The curvature of the energy in N for hard-core bosons on a square with a triangular roof

The bonds ⟨ij⟩ are 1–2, 1–4, 1–5, 2–3, 2–5, 3–4. N bosons, at most one to a site, have H = Σ [V nᵢnⱼ − t(bᵢ†bⱼ + bⱼ†bᵢ)]. With E(N) the lowest eigenvalue, is G = E(N + 1) + E(N − 1) − 2E(N) positive?
  (a) N = 2; t = 1 on 1–2, 1–5, 2–5 and 2 elsewhere; V = 4 on 1–5, 2–5 and −2 elsewhere
  (b) N = 2; t = 2; V = 3

Bounds are rounded outwards (lower ones down, upper ones up). Percentages come from the rounded numbers as printed.

(a) Take N = 1. No off-diagonal element is positive, so by Perron–Frobenius some ground state is nonnegative and has every symmetry. Up to the site permutation (1 2)(3 4), the amplitudes (with their weights) are ψ₁ on 10000 (2), ψ₂ on 00100 (2), ψ₃ on 00001 (1). The weight w counts the configurations that share an amplitude. H is symmetric for the squared norm Σ wψ², and ⟨H⟩ = Σ wψ(Hψ)/Σ wψ². On the amplitudes, H acts as
  (Hψ)₁ = −ψ₁ − 2ψ₂ − ψ₃
  (Hψ)₂ = −2ψ₁ − 2ψ₂
  (Hψ)₃ = −2ψ₁
For any positive ψ, the lowest level is a weighted average of the entry-by-entry ratios Hψ/ψ, as the overlap of ψ with that nonnegative ground state shows. So the least ratio is a lower bound (Barta), while ⟨H⟩ is an upper bound. ψ = (32, 36, 17) gives Hψ = (−121, −136, −64), with ratios of about −3.78, −3.78, −3.76. The least gives E(1) ≥ −121/32 ≥ −3.7813, and ⟨H⟩ = (−7744 − 9792 − 1088)/(2048 + 2592 + 289) = −6208/1643 ≤ −3.7784.

Take N = 2. The amplitudes (with their weights) are ψ₁ on 11000 (1), ψ₂ on 10100 (2), ψ₃ on 10010 (2), ψ₄ on 10001 (2), ψ₅ on 00110 (1), ψ₆ on 00101 (2). Now
  (Hψ)₁ = −2ψ₁ − 4ψ₂ − 2ψ₄
  (Hψ)₂ = −2ψ₁ − 3ψ₃ − 2ψ₅ − ψ₆
  (Hψ)₃ = −3ψ₂ − 2ψ₃ − ψ₆
  (Hψ)₄ = −ψ₁ + 3ψ₄ − 2ψ₆
  (Hψ)₅ = −4ψ₂ − 2ψ₅
  (Hψ)₆ = −ψ₂ − ψ₃ − 2ψ₄ − 2ψ₆
ψ = (38, 39, 30, 8, 35, 19) gives Hψ = (−248, −255, −196, −52, −226, −123), with ratios of about −6.53, −6.54, −6.53, −6.5, −6.46, −6.47. The least gives E(2) ≥ −85/13 ≥ −6.5385, and ⟨H⟩ = (−9424 − 19890 − 11760 − 832 − 7910 − 4674)/(1444 + 3042 + 1800 + 128 + 1225 + 722) ≤ −6.5171.

Take N = 3. The amplitudes (with their weights) are ψ₁ on 11100 (2), ψ₂ on 11001 (1), ψ₃ on 10110 (2), ψ₄ on 10101 (2), ψ₅ on 10011 (2), ψ₆ on 00111 (1). Now
  (Hψ)₁ = −6ψ₁ − 2ψ₃ − ψ₄ − ψ₅
  (Hψ)₂ = 6ψ₂ − 4ψ₄
  (Hψ)₃ = −2ψ₁ − 5ψ₃ − ψ₆
  (Hψ)₄ = −ψ₁ − 2ψ₂ + 4ψ₄ − 3ψ₅ − 2ψ₆
  (Hψ)₅ = −ψ₁ − 3ψ₄ + 2ψ₅
  (Hψ)₆ = −2ψ₃ − 4ψ₄ − 2ψ₆
ψ = (36, 3, 29, 8, 6, 15) gives Hψ = (−288, −14, −232, −58, −48, −120), with ratios of about −8, −4.67, −8, −7.25, −8, −8. The least gives E(3) ≥ −8, and ⟨H⟩ = (−20736 − 42 − 13456 − 928 − 576 − 1800)/(2592 + 9 + 1682 + 128 + 72 + 225) ≤ −7.9732.

Hence G ≥ −8 − 3.7813 − 2·(−6.5171) = 1.2529 and G ≤ −7.9732 − 3.7784 − 2·(−6.5385) = 1.3254, a range of 5.7% of the uncertified numerical value 1.279. So G > 0, and at any chemical potential μ strictly between −2.7358 and −1.4829, E − μN is lower at N = 2 than at 1 or 3.

(b) Take N = 1. Up to the site permutation (1 2)(3 4), the amplitudes (with their weights) are ψ₁ on 10000 (2), ψ₂ on 00100 (2), ψ₃ on 00001 (1). Now
  (Hψ)₁ = −2ψ₁ − 2ψ₂ − 2ψ₃
  (Hψ)₂ = −2ψ₁ − 2ψ₂
  (Hψ)₃ = −4ψ₁
ψ = (31, 21, 25) gives Hψ = (−154, −104, −124), with ratios of about −4.97, −4.95, −4.96. The least gives E(1) ≥ −154/31 ≥ −4.9678, and ⟨H⟩ = (−9548 − 4368 − 3100)/(1922 + 882 + 625) = −5672/1143 ≤ −4.9623.

Take N = 2. The amplitudes (with their weights) are ψ₁ on 11000 (1), ψ₂ on 10100 (2), ψ₃ on 10010 (2), ψ₄ on 10001 (2), ψ₅ on 00110 (1), ψ₆ on 00101 (2). Now
  (Hψ)₁ = 3ψ₁ − 4ψ₂ − 4ψ₄
  (Hψ)₂ = −2ψ₁ − 4ψ₃ − 2ψ₅ − 2ψ₆
  (Hψ)₃ = −4ψ₂ + 3ψ₃ − 2ψ₆
  (Hψ)₄ = −2ψ₁ + ψ₄ − 2ψ₆
  (Hψ)₅ = −4ψ₂ + 3ψ₅
  (Hψ)₆ = −2ψ₂ − 2ψ₃ − 2ψ₄ − 2ψ₆
ψ = (25, 40, 25, 17, 17, 37) gives Hψ = (−153, −258, −159, −107, −109, −238), with ratios of about −6.12, −6.45, −6.36, −6.29, −6.41, −6.43. The least gives E(2) ≥ −6.45, and ⟨H⟩ = (−3825 − 20640 − 7950 − 3638 − 1853 − 17612)/(625 + 3200 + 1250 + 578 + 289 + 2738) ≤ −6.3960.

Take N = 3. The amplitudes (with their weights) are ψ₁ on 11100 (2), ψ₂ on 11001 (1), ψ₃ on 10110 (2), ψ₄ on 10101 (2), ψ₅ on 10011 (2), ψ₆ on 00111 (1). Now
  (Hψ)₁ = 4ψ₁ − 2ψ₃ − 2ψ₄ − 2ψ₅
  (Hψ)₂ = 9ψ₂ − 4ψ₄
  (Hψ)₃ = −2ψ₁ + 4ψ₃ − 2ψ₆
  (Hψ)₄ = −2ψ₁ − 2ψ₂ + 3ψ₄ − 4ψ₅ − 2ψ₆
  (Hψ)₅ = −2ψ₁ − 4ψ₄ + 6ψ₅
  (Hψ)₆ = −4ψ₃ − 4ψ₄ + 3ψ₆
ψ = (21, 13, 16, 37, 21, 35) gives Hψ = (−64, −31, −48, −111, −64, −107), with ratios of about −3.05, −2.38, −3, −3, −3.05, −3.06. The least gives E(3) ≥ −107/35 ≥ −3.0572, and ⟨H⟩ = (−2688 − 403 − 1536 − 8214 − 2688 − 3745)/(882 + 169 + 512 + 2738 + 882 + 1225) = −9637/3204 ≤ −3.0078.

Hence G ≥ −3.0572 − 4.9678 − 2·(−6.396) = 4.767 and G ≤ −3.0078 − 4.9623 − 2·(−6.45) = 4.9299, a range of 3.4% of the numerical value 4.823. So G > 0, and at any chemical potential μ strictly between −1.4282 and 3.3388, E − μN is lower at N = 2 than at 1 or 3.